Ising model on the checkerboard lattice, with J₁, J₂, J₄, J₅, J₅′ and h

The infinite checkerboard lattice consists of the integer points (x, y) with x + y odd, with metric R² = x² + y². Only symmetries that also keep the grid of points with x and y both even count. Each site has a spin σ = ±1, and H = Σ J σᵢσⱼ − Σ h σᵢ, counting each pair once, with couplings labelled by symmetry class.

class | R² | example | pairs per site
1 | 2 | (1,0) to (0,1) | 2
2 | 4 | (−1,0) to (1,0) | 1
4 | 10 | (3,0) to (0,1) | 4
5 | 16 | (−3,0) to (1,0) | 1
5′ | 16 | (0,1) to (4,1) | 1

Bound the ground-state energy per site, E₀, for (J₁, J₂, J₄, J₅, J₅′, h) = (3, 1, 1, 1, 1, 16), (4, −1, 1, 1, 1, 26), (6, −2, −1, 1, 1, 19) and (3, −3, −1, −1, 2, 7).

With spatial averages M = ⟨σ⟩ and C = ⟨σᵢσⱼ⟩, the energy per site is E = 2J₁C₁ + J₂C₂ + 4J₄C₄ + J₅C₅ + J₅′C₅′ − hM. An inequality that holds in every state of a small cluster can be averaged over all the cluster's symmetry images. That makes it a linear constraint on these moments in any configuration, periodic or not. Below, a, b, c, … are the values on a cluster's sites, in order, and brackets give the classes of their pairs. Each step adds a constraint that the last optimum violates, and minimizes E again. The steps were picked from a wider search, with the final certificate known.

For (3, 1, 1, 1, 1, 16), E = −16M + 6C₁ + C₂ + 4C₄ + C₅ + C₅′. Term by term, E ≥ −29 at the moments (M, C₁, C₂, C₄, C₅, C₅′) = (1, −1, −1, −1, −1, −1).
On the pair a (1,0), b (0,1) [in class 1], L₁ = ⟨(1−a)(1−b)⟩ = 1 − 2M + C₁ ≥ 0. It was −2 at the last optimum; now linear programming gives E ≥ −17 at (1, 1, −1, −1, −1, −1).
On (3,0), (0,1) [in class 4], L₂ = ⟨(1−a)(1−b)⟩ = 1 − 2M + C₄ ≥ 0. It was −2; now E ≥ −13 at (0, −1, −1, −1, −1, −1).
On the triangle a (1,0), b (0,1), c (4,1) [ab in class 1; ac in 4; bc in 5′], ⟨(a+b+c)²⟩ = 3 + 2C₁ + 2C₄ + 2C₅′ ≥ 1, as the sum is odd, so L₃ = 1 + C₁ + C₄ + C₅′ ≥ 0. It was −2; now E ≥ −11 at (1/2, 0, −1, 0, −1, −1).
On (0,1), (4,1) [in class 5′], L₄ = ⟨(1−a)(1−b)⟩ = 1 − 2M + C₅′ ≥ 0. It was −1, but (1/3, −1/3, −1, −1/3, −1, −1/3) still reaches −11.
On (−3,0), (1,0) [in class 5], L₅ = ⟨(1−a)(1−b)⟩ = 1 − 2M + C₅ ≥ 0. It was −2/3, but (0, −1, −1, −1, −1, 1) still reaches −11.
On (−1,0), (1,0), (0,1) [ac, bc in 1; ab in 2], (a+b+c)² ≥ 1 gives L₆ = 1 + 2C₁ + C₂ ≥ 0. It was −2; now E ≥ −29/3 at (1/3, −1/3, −1/3, −1/3, −1/3, −1/3).
On a (0,−1), b (−1,0), c (1,0), d (3,0), e (0,1) [ab, ac, be, ce in 1; ae, bc, cd in 2; ad, de in 4; bd in 5], ⟨(a+b+c+d+e−2)²⟩ = 9 − 20M + 8C₁ + 6C₂ + 4C₄ + 2C₅ ≥ 1, so L₇ = 4 − 10M + 4C₁ + 3C₂ + 2C₄ + C₅ ≥ 0. It was −8/3; now E ≥ −9 at (0, −1, 1, −1, −1, 1).
On a (0,−1), b (2,−1), c (−1,0), d (3,0), e (−1,2), f (3,2), g (0,3), k (2,3), add these lines, whose means follow the arrows:
  −2(a + b + c + d + e + f + g + k) → −16M
  ac + bd + eg + fk → 4C₁
  ad + ae + bc + bf + cg + dk + ek + fg → 8C₄
  ag + bk + cd + ef → 4C₅
Over 2⁸ states the least sum is −8, so L₈ = 2 − 4M + C₁ + 2C₄ + C₅ ≥ 0. It was −2; now E ≥ −25/3 at (1/3, −1/3, 1/3, −1/3, 1/3, −1/3).
On a (1,0), b (3,0), c (0,1), d (4,1), e (0,3), f (4,3), g (1,4), k (3,4), add:
  −2(a + b + c + d + e + f + g + k) → −16M
  ac + bd + eg + fk → 4C₁
  ad + ae + bc + bf + cg + dk + ek + fg → 8C₄
  ag + bk + cd + ef → 4C₅′
Over 2⁸ states the least sum is −8, so L₉ = 2 − 4M + C₁ + 2C₄ + C₅′ ≥ 0. It was −2/3; now E ≥ −23/3 at (1/2, 0, 1/3, 0, 0, 0).
The certificate is E + 23/3 = 3L₁ + (1/3)L₇ + (2/3)L₈ + L₉, in which no term is negative. From above, a search of periodic cells suggests σ = −1 only where 2x + y ≡ 0, 2 mod 6 (6-site cell). Per cell 8 of 12, 2 of 6, 16 of 24, 2 of 6 and 2 of 6 pairs are antiparallel, and the moments are (1/3, −1/3, 1/3, −1/3, 1/3, 1/3), so E₀ = −23/3.
Relative to the ordering energy (a uniformly random configuration’s energy minus this one’s), 23/3, the gap went 278%, 122%, 70%, 43%, 43%, 43%, 26%, 17%, 8.7%, 0, and dropping one constraint reopens it to 30% (L₁), 17% (L₇), 17% (L₈) or 8.7% (L₉). The simpler choice of σ = −1 only where x ≡ 0 mod 2 (2-site cell) has moments (0, −1, 1, −1, 1, 1), so the certificate's nonzero term is L₇ = 2, and it lies (1/3)·2 = 2/3 above the lower bound.

For (4, −1, 1, 1, 1, 26), E = −26M + 8C₁ − C₂ + 4C₄ + C₅ + C₅′. With L₁ to L₉, E ≥ −14 at (1/2, 0, 1, 0, 0, 0).
On (−1,0), (1,0), (3,0) [ab, bc in 2; ac in 5], (a−b+c)² ≥ 1 gives L₁₀ = 1 − 2C₂ + C₅ ≥ 0. It was −1; now E ≥ −27/2 at (1/2, 0, 1/2, 0, 0, 0).
The certificate is E + 27/2 = (31/4)L₁ + (7/2)L₂ + L₄ + (1/4)L₅ + (1/4)L₈ + (1/2)L₁₀. Take σ = −1 only at (0,1), (2,1), with periods (2,2), (4,−4) (8-site cell). Per cell 8 of 16, 2 of 8, 16 of 32, 4 of 8 and 4 of 8 pairs are antiparallel, which matches the optimum, so E₀ = −27/2.
Relative to the ordering energy, 27/2, the gap went 3.7%, 0, and dropping one constraint reopens it to 56% (L₁), 26% (L₂), 11% (L₄), 2.2% (L₅) or 3.7% (L₁₀). Dropping just L₈ costs nothing. As C₅ = −(1/2)L₁ − L₂ + (1/2)L₅ + (1/2)L₈, any configuration within ε of E₀ has −(2/7)ε ≤ C₅ ≤ 2ε.

For (6, −2, −1, 1, 1, 19), E = −19M + 12C₁ − 2C₂ − 4C₄ + C₅ + C₅′. With L₁ to L₁₀, E ≥ −18 at (0, −1, 1, 1, 1, −1).
On (1,0), (3,0), (0,1) [ac in 1; ab in 2; bc in 4], (a−b+c)² ≥ 1 gives L₁₁ = 1 + C₁ − C₂ − C₄ ≥ 0. It was −2; now E ≥ −43/3 at (1/3, −1/3, −1/3, 1, −1/3, −1/3).
On (0,−1), (3,0), (0,1) [ac in 2; ab, bc in 4], (a−b+c)² ≥ 1 gives L₁₂ = 1 + C₂ − 2C₄ ≥ 0. It was −4/3; now E ≥ −55/4 at (1/4, −1/2, 0, 1/2, −1/2, −1/2).
On a (1,−2), b (0,−1), c (2,−1), d (−1,0), e (1,0), f (3,0), g (0,1), k (2,1), l (1,2), add:
  −3(b + c + g + k) − 4(d + f) − 5(a + l) − 6e → −36M
  3(ab + ac + be + ce + eg + ek + gl + kl) + 2(bd + cf + dg + fk) → 32C₁
  −2(de + ef) → −4C₂
  −2(ag + ak + bf + bl + cd + cl + dk + fg) → −16C₄
  2df → 2C₅
  2al → 2C₅′
  bc + gk − (ae + el) → 0, in a further class 2′, with R² = 4
  2(ad + af + dl + fl) − 4(bk + cg) → 0, in a further class 3, with R² = 8
Over 2⁹ states the least sum is −28, so L₁₃ = 14 − 18M + 16C₁ − 2C₂ − 8C₄ + C₅ + C₅′ ≥ 0. It was −7/2; now E ≥ −25/2 at (1/2, 0, 1/2, 1/2, 0, 0).
The certificate is E + 25/2 = 5L₁ + (5/8)L₄ + (1/2)L₅ + (1/8)L₁₀ + L₁₁ + (3/8)L₁₃. Take σ = −1 only at (0,−1), (3,0), (0,1), (1,4), with periods (4,4), (4,−4) (16-site 2√2×2√2 cell). Per cell 16 of 32, 4 of 16, 16 of 64, 8 of 16 and 8 of 16 pairs are antiparallel, which matches the optimum, so E₀ = −25/2.
Relative to the ordering energy, 25/2, the gap went 44%, 15%, 10%, 0, and dropping one constraint reopens it to 11% (L₁), 7.3% (L₄), 1.0% (L₅), 0.57% (L₁₀), 2.0% (L₁₁) or 10% (L₁₃). For general couplings the multipliers are h − 2J₁ − J₂ − 2J₅ − 2J₅′ on L₁, (6J₅′ + h − 4J₁ − J₂ − 4J₄ − 2J₅)/8 on L₄, (h − 4J₁ − 8J₄ − 2J₅′)/2 on L₅, (12J₁ − J₂ + 28J₄ + 6J₅ + 6J₅′ − 3h)/8 on L₁₀, h − 4J₁ − J₂ − 8J₄ − 2J₅ − 2J₅′ on L₁₁ and (4J₁ + J₂ + 4J₄ + 2J₅ + 2J₅′ − h)/8 on L₁₃. Varying h alone, the proof holds for 18 ≤ h ≤ 58/3. Below 18 the structure is beaten by σ = −1 only where 5x − y ≡ 1, 3, 11, 13 mod 24 (24-site cell), with moments (1/3, −1/3, 1/3, 1/6, −1/3, −1/3).

For (3, −3, −1, −1, 2, 7), E = −7M + 6C₁ − 3C₂ − 4C₄ − C₅ + 2C₅′. With L₁ to L₁₃, E ≥ −76/9 at (2/9, −5/9, 1/3, 1/9, 1, −5/9).
On (−3,0), (1,0), (0,1) [bc in 1; ac in 4; ab in 5], (b+c−a)² ≥ 1 gives L₁₄ = 1 + C₁ − C₄ − C₅ ≥ 0. It was −2/3; now E ≥ −163/21 at (5/21, −11/21, 3/7, 1/21, 3/7, −11/21).
On the square a (0,−1), b (−1,0), c (1,0), d (0,1) [ab, ac, bd, cd in 1; ad, bc in 2], ⟨(a+b+c+d−1)²⟩ = 5 − 8M + 8C₁ + 4C₂ ≥ 1, so L₁₅ = 1 − 2M + 2C₁ + C₂ ≥ 0. It was −2/21; now E ≥ −31/4 at (1/4, −1/2, 1/2, 0, 1/2, −1/2).
On a (0,−1), b (4,−1), c (−1,0), d (1,0), e (3,0), f (0,1), g (4,1), k (0,3), l (4,3), add:
  3k − e − 3(c + d) − 4(b + g) − 5(a + f) → −22M
  5eg + 3(ac + ad + cf + df) + 2be → 19C₁
  3(af + cd) + 2bg − gl − 3de − 4fk → 0, in class 2
  −(ae + el) − 3(ck + dk) → −8C₄
  −3(ak + ce) → −6C₅
  3fg + 2ab + kl → 6C₅′
  2(ag + bf) − fl − 3gk → 0, in a further class 7′, with R² = 20
Over 2⁹ states the least sum is −19, so L₁₆ = 19 − 22M + 19C₁ − 8C₄ − 6C₅ + 6C₅′ ≥ 0. It was −2; now E ≥ −61/8 at (3/8, −1/4, 3/4, 0, 3/4, −1/4).
The certificate is E + 61/8 = (9/8)L₁ + (25/16)L₄ + (1/16)L₉ + 3L₁₁ + (5/8)L₁₄ + (1/16)L₁₆. Take σ = −1 only at (3,−2), (−2,−1), (0,−1), (3,0), (−2,1), (0,1), (−2,3), (0,3), (−2,5), (0,5), with periods (8,0), (0,8) (32-site 4×4 cell). Per cell 40 of 64, 4 of 32, 64 of 128, 4 of 32 and 20 of 32 pairs are antiparallel, which matches the optimum, so E₀ = −61/8.
Relative to the ordering energy, 61/8, the gap went 11%, 1.8%, 1.6%, 0, and dropping one constraint reopens it to 3.8% (L₁), 28% (L₄), 0.55% (L₉), 11% (L₁₁), 2.6% (L₁₄) or 1.6% (L₁₆). For general couplings the multipliers are (7h − 12J₁ − 2J₂ − 16J₄ − 2J₅ − 14J₅′)/8 on L₁, (2J₅′ + 7h − 28J₁ − 6J₂ − 32J₄ − 6J₅)/16 on L₄, (4J₁ − 6J₂ + 32J₄ − 6J₅ + 2J₅′ − h)/16 on L₉, −J₂ on L₁₁, (3h − 12J₁ − 6J₂ − 14J₅ − 6J₅′)/8 on L₁₄ and (4J₁ + 2J₂ + 2J₅ + 2J₅′ − h)/16 on L₁₆. Varying h alone, the proof holds for 40/7 ≤ h ≤ 8. Above 8 the structure is beaten by σ = +1 everywhere, with moments (1, 1, 1, 1, 1, 1).

The searches whose results were kept took 0.9 s.